Temple's bound for an excited level of BeHeH₄⁹⁺ as a piece of the diamond lattice

Nuclei 1–6, of charges 1, 1, 4, 1, 1, 2, are fixed at (0,0,2), (0,2,0), (1,1,1), (2,0,0), (2,2,2) and (3,3,1), in units of 1.2/√3. An electron in ℝ³, at distances r₁, …, r₆ from them, has H = −½Δ − 1/r₁ − 1/r₂ − 4/r₃ − 1/r₄ − 1/r₅ − 2/r₆ in atomic units. We enclose the lowest level E that transforms like x−y under Cs, about the centroid, from a trial function's mean ⟨H⟩ and variance σ².

Bounds are rounded outwards (lower ones down, upper ones up), and gaps come from the printed numbers. Each basis's ⟨H⟩ and Eckart's numerator are rounded up, and ρ and Eckart's denominator down.

The point group Cs makes the sites within {2,4} equivalent. The distances, which the sums use unrounded, are
site | to 1 | to 2 | to 3 | to 4 | to 5 | to 6 | others' charge/distance, summed
1 | 0 | 1.96 | 1.2 | 1.96 | 1.96 | 3.02 | 5.53
2 | 1.96 | 0 | 1.2 | 1.96 | 1.96 | 2.30 | 5.73
3 | 1.2 | 1.2 | 0 | 1.2 | 1.2 | 1.96 | 4.35
5 | 1.96 | 1.96 | 1.2 | 1.96 | 0 | 1.2 | 6.53
6 | 3.02 | 2.30 | 1.96 | 2.30 | 1.2 | 0 | 4.08

All trial functions below have E's symmetry. If ρ is at most the next level of that symmetry, then ⟨(H−E)(H−ρ)⟩ ≥ 0, so E ≥ ⟨H⟩ − σ²/(ρ − ⟨H⟩) once ⟨H⟩ < ρ. Birman–Schwinger with N Sturmian shells on each of the 6 sites and a bounded tail certifies these floors under the first three such levels:
N | lowest | second | third | time
2 | −8.50 | −7.60 | −6.75 | 20 ms
4 | −6.36 | −4.53 | −4.42 | 30 ms
6 | −6.15 | −4.27 | −4.16 | 90 ms
8 | −6.13 | −4.25 | −4.13 | 0.3 s
11 | −6.114 | −4.242 | −4.115 | 3.1 s
So take ρ = −4.25.

As a first trial function u, add up
9e^(−0.6rᵢ²) + 10e^(−3rᵢ²) + 2e^(−20rᵢ²) for i = 2, and its negative for i = 4.
With T = −½Δ and V = T − H, normalized u has ⟨T⟩ = 1.767, ⟨V⟩ = 6.919, ‖Tu‖² = 6.737, 2⟨Tu,Vu⟩ = 31.314 and ⟨V²⟩ = 53.257. So ⟨H⟩ is in [−5.153, −5.152] and σ² = ‖Hu‖² − ⟨H⟩² ≈ 6.737 − 31.314 + 53.257 − 26.545, from unrounded integrals, is at most 2.14, which gives E ≥ −5.153 − 2.14/0.902 ≥ −7.53.

Now give each site Gaussians with exponents 0.06×2.5ʲ, j = 0–32 for s, 0–16 for p, 0–7 for d and 2–5 for f, and keep their combinations of that symmetry; the interval integrals take 15 s. Temple uses the Ritz vector, and Lehmann's bound is Temple's maximized over the basis, which grows in j or in angular momentum, whichever gives the smaller σ². The split is the percentage of σ² within 0.05 of a site, from 0.05 to 0.5, and beyond 0.5 (uncertified).
basis | size | ⟨H⟩ | σ² ≤ | split | Temple | Lehmann | its gap/(−E)
s, j≤4 | 5 | −5.199 | 2.52 | 15/38/47 | −7.86 | −7.65 | 40%
sp, j≤4 | 40 | −6.067 | 1.19 | 17/69/14 | −6.73 | −6.56 | 8.1%
sp, j≤7 | 64 | −6.1006 | 0.233 | 63/18/19 | −6.227 | −6.189 | 1.4%
sp, j≤11 | 96 | −6.1008 | 0.0790 | 34/10/56 | −6.144 | −6.131 | 0.49%
spd, j≤11 | 200 | −6.1087 | 0.0299 | 89/2/9 | −6.125 | −6.120 | 0.18%
spd, j≤16 | 240 | −6.10878 | 0.00595 | 47/10/43 | −6.1120 | −6.1117 | 0.048%
spdf, j≤16 | 316 | −6.10896 | 0.00336 | 81/6/13 | −6.1108 | −6.1106 | 0.027%
spdf, j≤21 | 321 | −6.108960 | 0.000969 | 34/21/45 | −6.10949 | −6.10938 | 0.0069%
spdf, j≤26 | 326 | −6.108960 | 0.000717 | 10/29/61 | −6.10935 | −6.10925 | 0.0047%
spdf, j≤32 | 332 | −6.108960 | 0.000693 | 7/30/63 | −6.10934 | −6.10923 | 0.0044%
In the last row Temple's bound is 0.000693/1.86 ≈ 0.00037 under ⟨H⟩, and beats the Sturmian floor −6.114.

Raising the top exponent from 1431 to 139698 divides σ² by 5.0 and lifts Temple's bound by 0.013, while the unrounded ⟨H⟩ moves by 7×10⁻⁷.

Leaving out some of the 332 functions moves the two unrounded bounds as follows:
left out | ⟨H⟩ rises by | Lehmann falls by
j>11 | 7.2×10⁻⁷ | 0.0073
exponents up to 0.15 | 9.5×10⁻⁷ | 6.3×10⁻⁶
p | 0.072 | 0.24
d | 0.0043 | 0.0069
f | 0.00018 | 0.00092
those on {1} | 0.00010 | 0.00091
those on {2,4} | 0.023 | 0.028
those on {3} | 0.062 | 0.23
those on {5} | 0.00032 | 0.0010
those on {6} | 0.00014 | 0.00024

The second level's floor from N = 2, −7.60, is under E itself and can't serve as ρ. With ρ = −4.53 from N = 4, Temple's last gap would be 0.00044 in place of 0.00037. Lehmann's method with two levels under ρ = −4.12 gives E ≥ −6.10922. Its floor for the second level of this symmetry is no better than the Sturmian one, which, with the second Ritz value, puts that level in [−4.2420, −4.2396], which is [1.8669, 1.8697] above E. By Eckart's inequality, at most (⟨H⟩ − E)/(ρ − E) ≤ 0.00026/1.85 ≤ 0.00015 of the last Ritz vector's squared norm lies outside the true state. Altogether −6.10922 ≤ E ≤ −6.10896.